Li²⁺ in a spherical cavity with a screening cloud: local-energy bounds

In atomic units, H = −½∇² − 3/r + 1 − (1/27)r² acts in the 3D continuum region r < 3, with ψ = 0 at r = 3. The terms after the first two are the potential of a uniform cloud of charge −2 that fills the ball. Bound E, the lowest level with ℓ = 2, from both sides. Levels are counted within that sector.

Bounds, including intermediate ones, are rounded outwards (lower ones down, upper ones up). Gaps and shortfalls come from the printed numbers.

The terms 1 − (1/27)r² are at least 2/3. Removing the wall at r = 3 lowers every level, to the Coulomb level n = 2 + 1 = 3, so E ≥ −3²/(2·3²) + 2/3 ≥ 0.1666. A share 0.52 of the kinetic energy holds −3/r above its level n = 3, −0.5/0.52. The other 0.48 sees the empty cavity, whose lowest level exceeds 1.845, so E ≥ 0.48·1.845 − 0.5/0.52 + 2/3 ≥ 0.5907. The tangent 3/r ≤ (75/32)/r² + 24/25 turns the empty cavity's Bessel order 5/2 into 5/4. That function's first positive zero exceeds 4.165, so E ≥ 4.165²/18 − 24/25 + 2/3 ≥ 0.6704.

Put r = 3x and write the radial function as r² f(x). On 0 < x < 1,
  Hf = [−x f″ − 6f′ − (18 − 18x + 6x³)f]/(18x).
The boundary condition is f(1) = 0. If f > 0 inside, E lies between the extremes of the local energy e = Hf/f (Barta). For e to stay finite, f needs f′(0) = −3f(0) (the cusp) and f″(1) = −6f′(1).

For f = a₀ + a₁x + a₂x² + a₃x³ that means 3a₀ + a₁ = 0, a₀ + a₁ + a₂ + a₃ = 0 and 3a₁ + 7a₂ + 12a₃ = 0, so f = 1 − 3x + 3x² − x³ = (1 − x)(1 − 2x + x²). It has a multiple zero at an end, and gives no two-sided bound.

Degree 5 allows:
  f = (1 − x)(10 − 20x + 18x² − 9x³ + 2x⁴) = 10 − 30x + 38x² − 27x³ + 11x⁴ − 2x⁵,
  f′ = −30 + 76x − 81x² + 44x³ − 10x⁴,
  f″ = 76 − 162x + 132x² − 40x³,
  18x·Hf = 188x − 576x² + 714x³ − 404x⁴ + 6x⁵ + 126x⁶ − 66x⁷ + 12x⁸,
  e = (94 − 194x + 163x² − 39x³ − 36x⁴ + 27x⁵ − 6x⁶)/(90 − 180x + 162x² − 81x³ + 18x⁴).
Expand both polynomials in x^j(1 − x)^(6 − j):
j | numerator | denominator | ratio
0 | 94 | 90 | 1.0444
1 | 370 | 360 | 1.0278
2 | 603 | 612 | 0.9853
3 | 553 | 567 | 0.9753
4 | 295 | 297 | 0.9933
5 | 84 | 81 | 1.0370
6 | 9 | 9 | 1.0000
The denominators are positive, so f has no other zero and e is a weighted mean of the ratios. Rows 3 and 0, rounded outwards, prove 0.9753 ≤ E ≤ 1.0445. Subdivision sharpens that to 0.9940 ≤ E ≤ 1.0445, with e least near x = 0.58.

Degree 6 does better:
  f = (1 − x)(219 − 438x + 408x² − 236x³ + 81x⁴ − 12x⁵) = 219 − 657x + 846x² − 644x³ + 317x⁴ − 93x⁵ + 12x⁶,
  f′ = −657 + 1692x − 1932x² + 1268x³ − 465x⁴ + 72x⁵,
  f″ = 1692 − 3864x + 3804x² − 1860x³ + 360x⁴,
  18x·Hf = 3924x − 11598x² + 14094x³ − 8706x⁴ + 1512x⁵ + 1974x⁶ − 1686x⁷ + 558x⁸ − 72x⁹,
  e = (654 − 1279x + 1070x² − 381x³ − 129x⁴ + 200x⁵ − 81x⁶ + 12x⁷)/(657 − 1314x + 1224x² − 708x³ + 243x⁴ − 36x⁵).
Expand both polynomials in x^j(1 − x)^(7 − j):
j | numerator | denominator | ratio
0 | 654 | 657 | 0.99543
1 | 3299 | 3285 | 1.00426
2 | 7130 | 7137 | 0.99902
3 | 8674 | 8697 | 0.99736
4 | 6357 | 6366 | 0.99859
5 | 2776 | 2772 | 1.00144
6 | 662 | 660 | 1.00303
7 | 66 | 66 | 1.00000
Rows 0 and 1, rounded outwards, prove 0.99543 ≤ E ≤ 1.00427. Subdivision sharpens that to 0.99543 ≤ E ≤ 1.00140, with e least at x = 0.

The next level in the sector is Δ ≈ 2.37 higher. Polynomials fitted to flatten e about a numerical solution's energy, checked exactly, give:
degree | lower | upper | gap/Δ | seconds
5 | 0.980 | 1.022 | 0.018 | 0.008
7 | 0.9992 | 1.0005 | 5.5e-4 | 0.01
9 | 0.999823 | 0.999847 | 1.0e-5 | 0.02
11 | 0.999834794 | 0.999834885 | 3.8e-8 | 0.01

At E ≈ 0.9998 the eigenfunction's series begins 1 − 3x + 3.86x² − 2.89x³ + 1.28x⁴ − 0.101x⁵, and f/219 begins 1 − 3x + 3.86x² − 2.94x³ + 1.45x⁴ − 0.425x⁵. The printed f of degree 6 has ⟨r⟩ ≈ 1.801, against 1.801 for the eigenfunction (both uncertified). Its bounds are 0.0025 Δ apart, while its mean energy is only 4.8e-8 Δ above E (from unrounded values). The comparison bounds fall short of the best upper bound by 0.35 Δ (free atom), 0.17 Δ (shared kinetic energy) and 0.14 Δ (inverse-square tangent).

Local-energy bounds on the lowest level at four values of ℓ:
ℓ | lower | upper
0 | −3.5124 | −3.5123
1 | −0.1044 | −0.1043
2 | 0.9998 | 0.9999
3 | 2.0075 | 2.0076
So E lies above the lowest levels of ℓ = 0 and 1, and below every level of ℓ = 3.